The one-dimensional soft-Coulomb model of [H–Li–H]³⁺

Two electrons on a continuous line repel by w(r) = 1/√(r² + 0.25), in atomic units. Fixed nuclei of charges 1, 3 and 1 at x = −2, 0 and 2 attract each with v(x) = −1/√((x + 2)² + 0.25) − 3/√(x² + 0.25) − 1/√((x − 2)² + 0.25). E is the lowest singlet. Nuclear repulsion is not included.

Bounds, including those on v and orbital energies, are rounded outwards (lower ones down, upper ones up). Gaps come from the printed numbers.

Cutting the line at ±6 with Neumann conditions can only lower E, and v ≥ −0.872 outside. With one or two electrons out there, their repulsion dropped and the rest bounded as below, the energy is at least −5.305 − 0.872 = −6.177 or −2 × 0.872 = −1.744. So a lower bound for |x| < 6 holds on the whole line, up to −6.177.

At the nuclei, v(0) = −1/√4.25 − 6 − 1/√4.25 = −6.970 and v(2) = −1/√16.25 − 3/√4.25 − 2 = −3.703. Inside the cuts, orbitals 1 to 7 have energies of at least −5.305, −3.408, −2.869, −2.156, −1.455, −1.114, −0.880. Dropping w gives E ≥ −2 × 5.305 = −10.610.

A preliminary trial state gives E ≤ −9.22. Bazley's inequality w ≥ P[P(w + c)⁻¹P]⁻¹P − c holds for any projection P and shift c > 0. If P keeps the orbital products with energy under the cutoff −9.22 + c, all others stay at or above −9.22, and a finite matrix gives the bound. For the orbitals (1,1) alone, ⟨w⟩ ≈ 1.439 would become 1/0.5477 − 0.5 ≈ 1.326 at c = 0.5. The cutoff −8.72 keeps one singlet and gives −9.284. The best trial state's main configurations in the first eight orbitals have these uncertified weights.
orbitals | energy | in that matrix's lowest state | in the best trial state (hard-wall orbitals)
(1,1) | −2 × 5.305 = −10.610 | 1.0000 | 0.9805
(1,3) | −5.305 − 2.869 = −8.174 | left out | 0.0136
(2,2) | −2 × 3.408 = −6.816 | left out | 0.0024
(1,5) | −5.305 − 1.455 = −6.760 | left out | 0.0012
(2,4) | −3.408 − 2.156 = −5.564 | left out | 0.0009
(1,7) | −5.305 − 0.880 = −6.185 | left out | 0.0004
all others | – | under 0.0005 | 0.0010

Rayleigh–Ritz with walls at ±6 gives upper bounds, and gaps are relative to w's effect, 1.39.
c | cutoff | Neumann states | lower | upper | gap | time
0.5 | −8.72 | 1 | −9.29 | −9.16 | 9.4% | 30 ms
1.5 | −7.72 | 3 | −9.244 | −9.195 | 3.5% | 40 ms
3 | −6.22 | 8 | −9.229 | −9.208 | 1.5% | 40 ms
5 | −4.22 | 21 | −9.2232 | −9.2165 | 0.48% | 40 ms
10 | 0.78 | 80 | −9.2211 | −9.2197 | 0.10% | 50 ms
30 | 20.78 | 320 | −9.220665 | −9.220629 | 0.0026% | 0.15 s
So −9.220665 ≤ E ≤ −9.220629. Removing one electron leaves [H–Li–H]⁴⁺ in [−5.30446, −5.30444], costing 3.916169 to 3.916225.

Moving the three nuclei gives:
spacings | nuclear repulsion | that plus E
1, 1 | 6w(1) + w(2) = 5.8516 | [−5.24530, −5.24525]
1.5, 1.5 | 6w(1.5) + w(3) = 4.1235 | [−5.81863, −5.81859]
2, 2 | 6w(2) + w(4) = 3.15849697 | [−6.062169, −6.062132]
2.5, 2.5 | 6w(2.5) + w(5) = 2.5524 | [−6.22527, −6.22522]
3.5, 3.5 | 6w(3.5) + w(7) = 1.8396 | [−6.45056, −6.45051]
The total falls at each step outwards.